The transverse-field Ising model on a triangulated polyhedron with 14 vertices, at Γ = 1.5

With Pauli matrices on 14 sites, H = C − Γ Σ Xᵢ and C = Σ J ZᵢZⱼ over 36 bonds:
J = 1 on the path 1–2–…–14, 1–4, 1–5, 1–6, 2–4, 2–6, 2–7, 3–7, 3–8, 3–10, 4–10, 4–11, 5–11, 5–14, 6–13, 6–14, 7–13, 8–10, 8–13, 9–12, 9–13, 10–12, 11–14, 12–14
Bound the lowest energy E₀.

Bounds are rounded outwards (lower ones down, upper ones up), and the values g(b) are rounded down before they are summed. Errors come from the printed bounds.

C is least, −12, in 146 configurations, such as {3,4,6,8,9,11,12} down, which frustrates 1–2, 1–5, 2–7, 3–4, 3–8, 4–11, 5–14, 7–13, 8–9, 9–12, 11–12, 13–14. So −12 − 14×1.5 = −33 ≤ E₀ ≤ −21, the energy with every X = 1. Give each site half of its bonds' energy, of size at most ½Σ|J|. Xᵢ anticommutes with that, so E₀ ≥ −2×√(1.5² + 2²) − 8×√(1.5² + 2.5²) − 4×√(1.5² + 3²) ≥ −41.741. That ignores frustration. Sharing out only 0.2C, and bounding the rest by C's minimum, E₀ ≥ −0.8×12 − 2×√(1.5² + 0.4²) − 8×√(1.5² + 0.5²) − 4×√(1.5² + 0.6²) ≥ −31.817.

No off-diagonal element is positive, so E₀ ≥ min Hψ/ψ over configurations, for any ψ > 0 (Barta). Take ψ = r^(C/2) with r = 0.808. If flipping site i raises C by 2bᵢ, then Hψ/ψ = Σ g(bᵢ) with g(b) = −b/2 − 1.5×0.808ᵇ, which is at least −3.418 at b = 6, −3.017 at 5, −2.64 at 4, −2.292 at 3, −1.98 at 2, −1.712 at 1, −1.5 at 0, −1.357 at −1, −1.298 at −2, −1.344 at −3, −1.52 at −4, −1.856 at −5, −2.391 at −6. The worst configuration at 7 of the 22 values of C:
C | configurations | down spins of the worst | Hψ/ψ
−12 | 146 | {3,4,6,8,9,11,12} | 2g(6) + 2g(2) + 8g(1) + 2g(0) ≥ −27.492
−10 | 504 | {3,4,6,8,12} | g(6) + g(5) + g(4) + g(3) + g(2) + 3g(1) + 3g(0) + 3g(−1) ≥ −27.054
−8 | 1024 | {4,6,8,12} | 2g(6) + 2g(5) + 4g(0) + 6g(−1) ≥ −27.012
2 | 1744 | {4,6,8} | 2g(6) + g(5) + g(0) + 4g(−1) + 3g(−2) + 2g(−3) + g(−5) ≥ −25.219
10 | 544 | {2,3,5} | g(5) + 2g(3) + 2g(0) + g(−1) + g(−2) + 3g(−3) + 2g(−4) + g(−5) + g(−6) ≥ −24.575
16 | 120 | {2,5} | 2g(5) + g(0) + 2g(−2) + 4g(−3) + g(−4) + 2g(−5) + 2g(−6) ≥ −25.52
36 | 2 | {} | 2g(−4) + 8g(−5) + 4g(−6) ≥ −27.452
The other 15 values of C give at least −25.959, so Barta's bound is E₀ ≥ −27.492.

The eigenvector certifies −25.02979 ≤ E₀ ≤ −25.02978. It has mean X ≈ 0.86, and weight ≈ 0.14 on the 146 minima of C. Optimized Barta and Rayleigh bounds, with sizes counted after symmetry, and errors from that upper end relative to the 4.02978 that it gains below −21:
  log ψ ∝ C (1 parameter): −27.487 (61%) and −24.874 (3.9%)
  a weight per bond (7 parameters): −27.349 (58%) and −24.878 (3.8%)
  + ZᵢZⱼ at distance 2 (16 parameters, 0.1 s): −25.975 (23%) and −25.008 (0.54%)
  + all ZᵢZⱼ (21 parameters, 0.1 s): −25.718 (17%) and −25.0216 (0.20%)
  + any function of each bᵢ (33 parameters, 0.3 s): −25.274 (6.1%) and −25.0278 (0.049%)
Minimizing ⟨H⟩ subject only to ⟨O†O⟩ ≥ 0 needs no enumeration. It gives −25.592 (14%; 67 moments) with O spanned by 1 and single Paulis, −25.592 (14%; 200 moments) with bond ZZ too and −25.097 (1.7%; 1701 moments, 5 s) with all bond strings.

The two simple lower bounds at other fields, each retuned, with wC shared out among the sites and the rest bounded by C's minimum:
Γ | w | anticommutation ≥ | r | Barta ≥ | E₀ ≤
0.25 | 0.05 | −15.35 | 0.603 | −13.92 | −13.00
1 | 0.15 | −25.22 | 0.762 | −21.65 | −19.34
3 | 0.4 | −51.64 | 0.8778 | −46.44 | −44.34
10 | 1 | −144.62 | 0.9547 | −141.86 | −140.82